12 bosons with Coulomb and harmonic forces in 2D

In the 2D continuum (ħ = 1), 12 bosons have H = Σ pᵢ²/2 + Σ (−1/rᵢⱼ + rᵢⱼ²/10), with 66 pairs. Bound the lowest energy E at zero total momentum.

Final and intermediate bounds are rounded outwards (lower ones down, upper ones up), with their coefficients rounded in the safe direction. Gaps come from the printed numbers.

1. Hall and Post's identity. At zero total momentum Σ pᵢ² = Σ (pᵢ − pⱼ)²/12, so H is 1/6 of a sum over pairs of h = −∇² − 6/r + 0.6r².

2. A Coulomb envelope. Positive powers of r are convex in 1/r, so they lie above their tangents, and −∇² − g/r ≥ −g²/(2ℓ + 1)² at angular momentum ℓ.
Touching at r = 0.08, h ≥ −∇² + 0.01152 − 6.0006144/r ≥ 0.01152 − 6.0006144²/1 ≥ −36.00.
So E ≥ 11(−36.00) = −396.

3. Local energies. If φu > 0 and Q = r(h − ε)(φu)/φ ≥ 0, then h ≥ ε at that angular momentum, by Barta's inequality. The polynomial u is the series solution of Q = 0, cut off and rounded down.
ε = −48, φ = exp(−6.1r − 0.19r²): Q = −ru″ − (1 − 12.2r − 0.76r²)u′ + (0.1 + 11.55r − 4.636r² + 0.4556r³)u.
Then u = 1 + 0.1r gives Q ≥ 12.7r − 3.41r² − 0.008r³ + 0.0455r⁴ ≥ r(r − 5.1)²(0.456 + 0.0455r), term by term.
ε = −43, φ = exp(−6.1r − 0.19r²): Q = −ru″ − (1 − 12.2r − 0.76r²)u′ + (0.1 + 6.55r − 4.636r² + 0.4556r³)u.
Then u = 1 + 0.1r + 1.9r² gives Q ≥ 0.18r + 42.6r² + 15.3r³ − 8.77r⁴ + 0.865r⁵ ≥ r²(r − 5.8)²(1.26 + 0.865r), term by term.
ε = −40, φ = exp(−6.1r − 0.19r²): Q = −ru″ − (1 − 12.2r − 0.76r²)u′ + (0.1 + 3.55r − 4.636r² + 0.4556r³)u.
Then u = 1 + 0.1r + 1.19r² + 2.77r³ gives Q ≥ 0.02r + 0.02r² + 107.6r³ + 10.67r⁴ − 12.30r⁵ + 1.262r⁶ ≥ r³(r − 6.04)²(2.944 + 1.262r), term by term.
ε = −37.6, φ = exp(−6.1r − 0.19r²): Q = −ru″ − (1 − 12.2r − 0.76r²)u′ + (0.1 + 1.15r − 4.636r² + 0.4556r³)u.
Then u = 1 + 0.1r + 0.59r² + 1.1r³ + 2.6r⁴ gives Q ≥ 0.02r + 0.11r² + 0.337r³ + 128r⁴ + 6.06r⁵ − 11.6r⁶ + 1.18r⁷ ≥ r⁴(r − 6.282)²(3.2255 + 1.18r), term by term.
The first polynomial gives E ≥ 11(−48) = −528, and the last E ≥ 11(−37.6) = −413.6.

4. A trial state. With all 12 in exp(−r²/2), the relative motion has the oscillator energy 11, half of it kinetic, and Σ⟨1/rᵢⱼ⟩ = 66·√(π/2) ≥ 82.718 and Σ⟨rᵢⱼ²⟩ = 66·2 = 132.

5. The upper bound. Stretching that state by t gives ⟨H⟩ ≤ 11/(2t²) − 82.718/t + 13.2t². At t = 0.133, E ≤ −310.7.

Result: −396 ≤ E ≤ −310.7. Relative to the trial state's kinetic energy, (11/2)/0.133² ≈ 311, the gaps are 27.4% (Coulomb envelope), 69.9% (first polynomial) and 33.1% (last polynomial). The pair's numerical solution, which guided each ε, would give −395.7 (uncertified).

Second case. 12 bosons have H = Σ pᵢ²/2 + Σ (−1/rᵢⱼ + rᵢⱼ²/2), with 66 pairs.

1. Hall and Post's identity. At zero total momentum Σ pᵢ² = Σ (pᵢ − pⱼ)²/12, so H is 1/6 of a sum over pairs of h = −∇² − 6/r + 3r².

2. A Coulomb envelope.
Touching at r = 0.08, h ≥ −∇² + 0.0576 − 6.003072/r ≥ 0.0576 − 6.003072²/1 ≥ −35.98.
So E ≥ 11(−35.98) ≥ −395.8.

3. Local energies.
ε = −49, φ = exp(−6.1r − 0.43r²): Q = −ru″ − (1 − 12.2r − 1.72r²)u′ + (0.1 + 13.51r − 10.492r² + 2.2604r³)u.
Then u = 1 + 0.1r gives Q ≥ 14.7r − 8.97r² + 1.21r³ + 0.226r⁴ ≥ r(r − 2.3)²(2.24 + 0.226r), term by term.
ε = −37.5, φ = exp(−6.1r − 0.43r²): Q = −ru″ − (1 − 12.2r − 1.72r²)u′ + (0.1 + 2.01r − 10.492r² + 2.2604r³)u.
Then u = 1 + 0.1r + 0.81r² gives Q ≥ 9.72r² + 5.62r³ − 8.28r⁴ + 1.83r⁵ ≥ r²(r − 2.63)²(1.345 + 1.83r), term by term.
ε = −36.10, φ = exp(−6.1r − 0.43r²): Q = −ru″ − (1 − 12.2r − 1.72r²)u′ + (0.1 + 0.61r − 10.492r² + 2.2604r³)u.
Then u = 1 + 0.1r + 0.46r² + 0.11r³ gives Q ≥ 0.021r² + 7.11r³ − 3.97r⁴ − 0.115r⁵ + 0.248r⁶ ≥ r³(r − 2.5)²(1.12 + 0.248r), term by term.
The first polynomial gives E ≥ 11(−49) = −539, and the last E ≥ 11(−36.10) = −397.1.

4. A trial state. As in the last case.

5. The upper bound. Stretching that state by t gives ⟨H⟩ ≤ 11/(2t²) − 82.718/t + 66t². At t = 0.132, E ≤ −309.8.

Result: −395.8 ≤ E ≤ −309.8. Relative to the trial state's kinetic energy, (11/2)/0.132² ≈ 316, the gaps are 27.2% (Coulomb envelope), 72.5% (first polynomial) and 27.6% (last polynomial). The pair's numerical solution would give −394.6 (uncertified).